When does the finite-range well √r (1 − r²) first bind in the s wave? Pointwise and averaged bounds

Take H = −∇² − g v(r) (ħ = 1, mass ½) in the continuum in three dimensions, with v(r) = √r (1 − r²) for r < 1 and v = 0 beyond. Bound states with ℓ = 0 appear at g = g₁, g₂, …. Write the radial function at zero energy as f, and bound g₁ by iterating from f₀ = 1 − r/2. Compare the start 1 − r⁴/5, and the case of ℓ = 1.

Bounds are rounded outwards (lower ones down, upper ones up), and Temple's parameter ρ is rounded down. Errors and gaps come from the printed numbers.

Let h = Gf be the bounded solution of −h″ − 2h′/r = v f on r ≤ 1 with h′(1) = −h(1), which joins on to the radial function 1/r outside. G has a positive kernel and eigenvalues 1/gⱼ, so g₁ lies between the extremes of f/Gf for any positive f (Collatz–Wielandt). Put fₙ₊₁ = Gfₙ.

v f₀ = √r − r^(3/2)/2 − r^(5/2) + r^(7/2)/2
f₁ = 436/3465 − 4r^(5/2)/35 + 2r^(7/2)/63 + 4r^(9/2)/99 − 2r^(11/2)/143
f₀/f₁ has an interior minimum just above 6.81 at r ≈ 0.54, and has its maximum 1/(436/3465) = 3465/436 ≈ 7.9472 at r = 0.
v f₁ = 436√r/3465 − 436r^(5/2)/3465 − 4r³/35 + 2r⁴/63 + 536r⁵/3465 − 412r⁶/9009 − 4r⁷/99 + 2r⁸/143
f₂ = 513503/28378350 − 1744r^(5/2)/121275 + 1744r^(9/2)/343035 + 2r⁵/525 − r⁶/1323 − 67r⁷/24255 + 103r⁸/162162 + 2r⁹/4455 − r¹⁰/7865
f₁/f₂ has an interior minimum just above 6.927 at r ≈ 0.53, and has its maximum (436/3465)/(513503/28378350) = 3570840/513503 ≈ 6.9539 at r = 0.

G is symmetric, so aᵢ₊ⱼ = ∫₀¹ r² v fᵢ fⱼ dr depends only on i + j, and each aₖ/aₖ₊₁ is a Rayleigh quotient above g₁.
a₀ = 2/7 − 2/9 − 3/22 + 2/13 − 1/30 = 2146/45045 ≈ 0.04764125
a₁ = 1715759/249729480 ≈ 0.006870470, a₀/a₁ = 11897424/1715759 ≈ 6.934205
a₂ ≈ 0.00099110211, a₁/a₂ ≈ 6.932152
a₃ ≈ 0.00014297339, a₂/a₃ ≈ 6.932074
a₄ ≈ 0.000020624918, a₃/a₄ ≈ 6.932071

Temple's inequality needs a number ρ ≤ g₂. Here Tr G = ∫₀¹ r v dr = 8/45 ≈ 0.17778, so g₁ ≤ a₁/a₂ ≤ 6.933 gives g₂ ≥ 1/(8/45 − 1/6.933) ≥ 29.8. With ρ = 29.8, g₁ ≥ (ρaₖ₊₁ − aₖ)/(ρaₖ₊₂ − aₖ₊₁) if the numerator is positive, and k = 0 gives about 0.15709877/0.022664372. The row for fₙ gives the extremes of fₙ₋₁/fₙ, and then Temple's lower and Rayleigh's upper bound from the unrounded moments up to a₂ₙ, each pair with its relative gap.

iterate | least ratio | greatest | gap/g₁ | Temple | Rayleigh | gap/g₁
f₁ | 6.81 | 7.95 | 16% | 6.93152 | 6.932152 | 0.0091%
f₂ | 6.9270 | 6.954 | 0.39% | 6.93206994 | 6.93207088 | 0.000014%

A validated node count gives 6.932070746 < g₁ < 6.932070747, and g₂ ≈ 63.14. Measured from the middle of that interval, the last step divided the least ratio's error by 24 and Rayleigh's by 610. Knowing g₂ ≥ 63.1 would raise Temple's bound at f₂ to 6.93207049, and cut its error from 0.000012% to 3.7×10⁻⁶%.

Starting instead from f₀ = 1 − r⁴/5:
v f₀ = √r − r^(5/2) − r^(9/2)/5 + r^(13/2)/5
f₁ = 1696/9945 − 4r^(5/2)/35 + 4r^(9/2)/99 + 4r^(13/2)/975 − 4r^(17/2)/1615
f₀/f₁ has its minimum 1/(1696/9945) = 9945/1696 ≈ 5.8638 at r = 0, and has its maximum (4/5)/(10784/109725) = 21945/2696 ≈ 8.1398 at r = 1.
v f₁ = 1696√r/9945 − 1696r^(5/2)/9945 − 4r³/35 + 536r⁵/3465 − 1168r⁷/32175 − 2072r⁹/314925 + 4r¹¹/1615
f₂ = 6771712/269594325 − 6784r^(5/2)/348075 + 6784r^(9/2)/984555 + 2r⁵/525 − 67r⁷/24255 + 584r⁹/1447875 + 518r¹¹/10392525 − 2r¹³/146965
f₁/f₂ has its minimum (1696/9945)/(6771712/269594325) = 24424785/3597472 ≈ 6.7894 at r = 0, and has its maximum (10784/109725)/(3293/235125) = 161760/23051 ≈ 7.0175 at r = 1.
a₀ = 2/7 − 2/11 − 4/75 + 4/95 + 2/575 − 2/675 = 423296/4542615 ≈ 0.09318333
a₁ = 39/2926 ≈ 0.01332878, a₀/a₁ = 846592/121095 ≈ 6.991139
a₂ ≈ 0.0019210954, a₁/a₂ ≈ 6.938113
So a₁/a₂ gives g₁ ≤ 6.9382, an error of 0.088% instead of 0.0012%, and f₁/f₂ lies between 6.78 and 7.018, a gap of 3.4% instead of 0.39%.

For ℓ = 1, the radial function is r f, −h″ − 4h′/r = v f with h′(1) = −3h(1), and aᵢ₊ⱼ = ∫₀¹ r⁴ v fᵢ fⱼ dr. From f₀ = 1 − 3r/4:
v f₀ = √r − 3r^(3/2)/4 − r^(5/2) + 3r^(7/2)/4
f₁ = 346/10395 − 4r^(5/2)/55 + 3r^(7/2)/91 + 4r^(9/2)/135 − 3r^(11/2)/187
f₀/f₁ has an interior minimum just above 25.3 at r ≈ 0.39, and has its maximum (1/4)/(778/109395) = 109395/3112 ≈ 35.153 at r = 1. Then f₂ is found in the same way, but not written out.
a₀ = 2/11 − 3/13 − 7/120 + 3/17 − 9/152 = 13823/1385670 ≈ 0.009975680
a₁ = 353489/1010809800 ≈ 0.0003497087, a₀/a₁ = 191586780/6716291 ≈ 28.52568
a₂ ≈ 0.000012362824, a₁/a₂ ≈ 28.28712
a₃ ≈ 4.3782745×10⁻⁷, a₂/a₃ ≈ 28.23675
a₄ ≈ 1.5512173×10⁻⁸, a₃/a₄ ≈ 28.22477
Tr G = 8/135 ≈ 0.059259 and g₁ ≤ a₁/a₂ ≤ 28.29 allow ρ = 41.8. Temple's quotient at f₂ is about (5.93836×10⁻⁶)/(2.10581×10⁻⁷), so the moments give 28.199 ≤ g₁ ≤ 28.2248, while f₁/f₂ lies between 27.1 and 29.19. These gaps are 0.091% and 7.4% of the node count's g₁ ≈ 28.22.